Quantum bond vibrations in a C₂₁H₁₅ skeleton with two six-membered rings, one seven-membered ring and one eight-membered ring

In a Su–Schrieffer–Heeger model without Coulomb terms, 21 π electrons in all, each of spin ½, move on 21 carbon atoms, bonded along 1–2–3–4–5–6–7–8–9–10–11–1, 4–10, 6–17–18–19–20–21–16–17, 7–12–13–14–15–16. The one-electron matrix h has −t on each of the 24 bonds, and each t is the coordinate of its own untruncated oscillator, with the potential (t − 1)²/κ and the quantum ω. In units of an unstrained bond's hopping, κ = 0.5 and ω = 0.2. Enclose the ground energy E, counted from the free oscillators' zero-point energy.

Bounds are rounded outwards (lower ones down, upper ones up), and both terms of a bond's energy are rounded so as to lower it. The tables' gaps come from the printed numbers.

At t = 1, det(x + h) = (x − 1)(x + 1)(x¹⁹ − 23x¹⁷ + 220x¹⁵ − 1140x¹³ − 2x¹² + 3493x¹¹ + 24x¹⁰ − 6474x⁹ − 108x⁸ + 7103x⁷ + 230x⁶ − 4283x⁵ − 236x⁴ + 1198x³ + 100x² − 105x − 8). The occupied Hückel levels are −2.440, −2.199, −1.889, −1.659, −1.466, −1.303, −1.175, −1.000, −0.755, −0.371, 0.076, the last singly, which before rounding give −28.437. A Lewis structure that doubles 1–11, 3–4, 5–6, 7–8, 9–10, 12–13, 14–15, 16–21, 17–18, 19–20, at t = 1.5, gives E ≤ −10·2.5 = −25.

At any geometry the electrons' energy is at least −tr|X|, with X = h − μ, and tr|X| ≤ tr(A + XA⁻¹X)/2 for every matrix A > 0. That is quadratic in the t's, so H lies above a set of softened harmonic oscillators. For μ = 0 and a diagonal A, each atom adds −A/2. A bond gains −ct², with c the mean of 1/A on its two atoms, and its ground energy is −c/(1 − κc) + (ω/2)(√(1 − κc) − 1).
A = 2, as in McClelland's bound, gives E ≥ −21·1 − 24(0.6667 + 0.0134) = −37.3224. Better, take A = 1.9 on the 15 atoms with two bonds and 2.3 on the six atoms with three bonds:
ten bonds of type 2–2: c = 10/19, 1 − κc = 14/19, energy −0.7143 − 0.0142
ten bonds of type 2–3: c = 210/437, 1 − κc = 332/437, energy −0.6326 − 0.0129
four bonds of type 3–3: c = 10/23, 1 − κc = 18/23, energy −0.5556 − 0.0116
So E ≥ −(15·1.9 + 6·2.3)/2 − 10·0.7285 − 10·0.6455 − 4·0.5672 = −37.1588.

From above, relaxing the bonds to t = 1 + κp, with p the bond order, moves the levels to −3.11, −2.84, −2.46, −2.17, −1.92, −1.69, −1.51, −1.32, −1.04, −0.55, 0.11, at an elastic cost of 4.346. From the unrounded levels, that determinant gives E ≤ −32.764, and mixing in states with one phonon and one electron–hole pair gives E ≤ −32.888 (50 ms). The tables give upper minus lower bound relative to the upper bound's gain over Hückel, here 4.451. The choice A = |X|, with μ at the Fermi level, makes the inequality exact at one geometry, but here μ lies on the half-filled level, so |X| is singular. The first two rows are worked above, and the last bound is a separate certificate with a full matrix A.
A | E ≥ | gap
a number | −37.3224 | 100%
by number of bonds | −37.1588 | 96%
optimized (30 ms) | −33.467 | 13%

The optimized A leaves frequencies of 0.58 to 0.88 times ω. Against the determinant it loses 0.703, 22% of that in the potential's minimum and 78% in zero-point energy, while the phonon admixture gains 0.124. Uncertified:
bonds | relaxed t | mean t in the lower bound
1–2 | 1.31 | 1.31
1–11 | 1.35 | 1.34
2–3, 20–21 | 1.34 | 1.34
3–4, 10–11 | 1.30 | 1.29
4–5, 9–10 | 1.23 | 1.24
4–10, 7–8 | 1.27 | 1.26
5–6 | 1.37 | 1.35
6–7 | 1.21 | 1.21
6–17 | 1.18 | 1.19
7–12 | 1.28 | 1.27
8–9 | 1.37 | 1.36
12–13 | 1.35 | 1.35
13–14, 16–17 | 1.27 | 1.27
14–15 | 1.38 | 1.37
15–16 | 1.22 | 1.22
16–21 | 1.30 | 1.30
17–18 | 1.32 | 1.31
18–19 | 1.33 | 1.33
19–20 | 1.32 | 1.32

one change | range of relaxed t | E ≥, optimized A | E ≤ | gap
ω = 0.03 | as above | −32.951 | −32.785 | 3.8%
ω = 0.3 | as above | −33.731 | −32.939 | 18%
ω = 0.5 | as above | −34.226 | −33.028 | 26%
ω = 1 | as above | −35.353 | −33.202 | 45%
κ = 0.1 | 1.04 to 1.07 | −29.512 | −29.331 | 20%
κ = 0.2 | 1.08 to 1.15 | −30.518 | −30.222 | 17%
κ = 0.3 | 1.11 to 1.22 | −31.509 | −31.111 | 15%
κ = 1.2 | 1.36 to 1.98 | −40.217 | −39.108 | 10%
κ = 1.5 | 1.42 to 2.27 | −43.098 | −41.784 | 9.8%